7 repelling beads joined by 10 springs

Classical beads a to g move in a plane. Each of the springs ab, bc, cd, ce, cf, de, df, dg, ef, eg has the energy r²/2, and each of the 21 pairs of beads adds −ln r, r being their distance. Springs can cross. Enclose the lowest energy E₀.

Bounds are rounded outwards (lower ones down, upper ones up), the best c down, and energies in other dimensions up. Unless stated otherwise, gaps come from the printed bounds.

For any w > 0, −ln r ≥ m(w) − wr²/2 with m = (1 + ln w)/2, and equality at w = 1/r². Giving each pair a weight w leaves Σ m(w) plus a quadratic form in the positions, with the matrix Ω = L − L(w), where L is the springs' graph Laplacian and L(w) that of the weights. So Ω ⪰ 0 proves E₀ ≥ Σ m(w).

Equal weights. The degrees are 1, 2, 4, 4, 4, 3, 2, and det(λ − L) = λ(λ − 2)(λ − 5)(λ² − 5λ + 2)(λ² − 8λ + 14). Its lowest nonzero root, 0.43845, must cover the eigenvalue 7w of L(w), so w = 0.06263 (rounded down) and E₀ ≥ −18.60.

Paths. There are 10, 6, 4, 1 pairs at graph distances D = 1, 2, 3, 4. Try w = c/D². By Cauchy–Schwarz a pair's r² is at most D times the sum of r² along a shortest path, so it loads each spring there by c/D, shared equally among such paths. The loads, divided by c, are
bc: 1 + 4/2 + 4/3 + 1/4 = 4.5833
ab: 1 + 1/2 + 3/3 + 1/4 = 2.75
cd ce: 1 + (3/2)/2 + (3/2)/3 + (1/2)/4 = 2.375
cf: 1 + 1/2 + 1/3 = 1.8333
dg eg: 1 + 1/2 + (1/2)/3 + (1/2)/4 = 1.7917
df ef: 1 + (1/2)/2 = 1.25
de: 1
Loads up to 1 keep Ω ⪰ 0, so c ≈ 0.2182. The unrounded c gives m ≈ −0.2612, −0.9544, −1.3598, −1.6475 and E₀ ≥ −15.43. Testing Ω directly allows c = 0.3116, for −11.69.

Free weights. E is convex in the Gram matrix of the beads, so its minimum in 6 dimensions is easy to find, and its unrounded distances give the best w, here rounded down.
pairs | D | r | w | m | r in 2D
ab | 1 | 1.591 | 0.394 | 0.0343 | 1.59
bc | 1 | 2.374 | 0.177 | −0.3658 | 2.37
cd ce | 1 | 1.577 | 0.402 | 0.0443 | 1.46–1.76
cf | 1 | 1.154 | 0.75 | 0.3562 | 1.08
de | 1 | 0.808 | 1.53 | 0.7126 | 0.77
df ef | 1 | 1.066 | 0.88 | 0.4361 | 0.94–1.18
dg eg | 1 | 1.342 | 0.555 | 0.2056 | 1.28–1.39
ac | 2 | 3.965 | 0.0635 | −0.8784 | 3.97
bd be | 2 | 3.912 | 0.0653 | −0.8644 | 3.78–4.13
bf | 2 | 3.403 | 0.0863 | −0.7250 | 3.34
cg | 2 | 2.786 | 0.128 | −0.5279 | 2.83
fg | 2 | 2.154 | 0.215 | −0.2686 | 2.20
ad ae | 3 | 5.496 | 0.0331 | −1.2041 | 5.36–5.72
af | 3 | 4.975 | 0.0404 | −1.1045 | 4.91
bg | 3 | 5.126 | 0.038 | −1.1351 | 5.17
ag | 4 | 6.708 | 0.0222 | −1.4038 | 6.76
Ω has the diagonal 0.414, 1.174, 2.078, 0.535, 0.535, 0.148, 0.487, and exact elimination finds only the positive pivots 0.414, 0.286, 0.207, 0.01, 0.008, 0.002. So E₀ ≥ −8.071. Weights of 14 digits (<0.01 s) give −8.058, and with the best of 150 descents in 2D,
−8.058 ≤ E₀ ≤ −7.993.

Relative to the spring energy, which the virial theorem fixes at 10.5, the gap is 101% with equal weights, 71% with paths, 35% with the best c and 0.62% with free weights. The relaxed optimum spans 3 dimensions (numerically), with Σx² = 34.3, 0.770, 0.326 along its principal axes. The trial has Σx² = 34.8, 0.903. Of the gap, from unrounded values, 3.3% is the quadratic form Ω, and the tangents lose 96.7%, led by the rows of df (39.9%), cd (28.4%) and cf (7.0%). The best energies found in 1D (−7.432) and in 3D (−8.057) obey the same bound.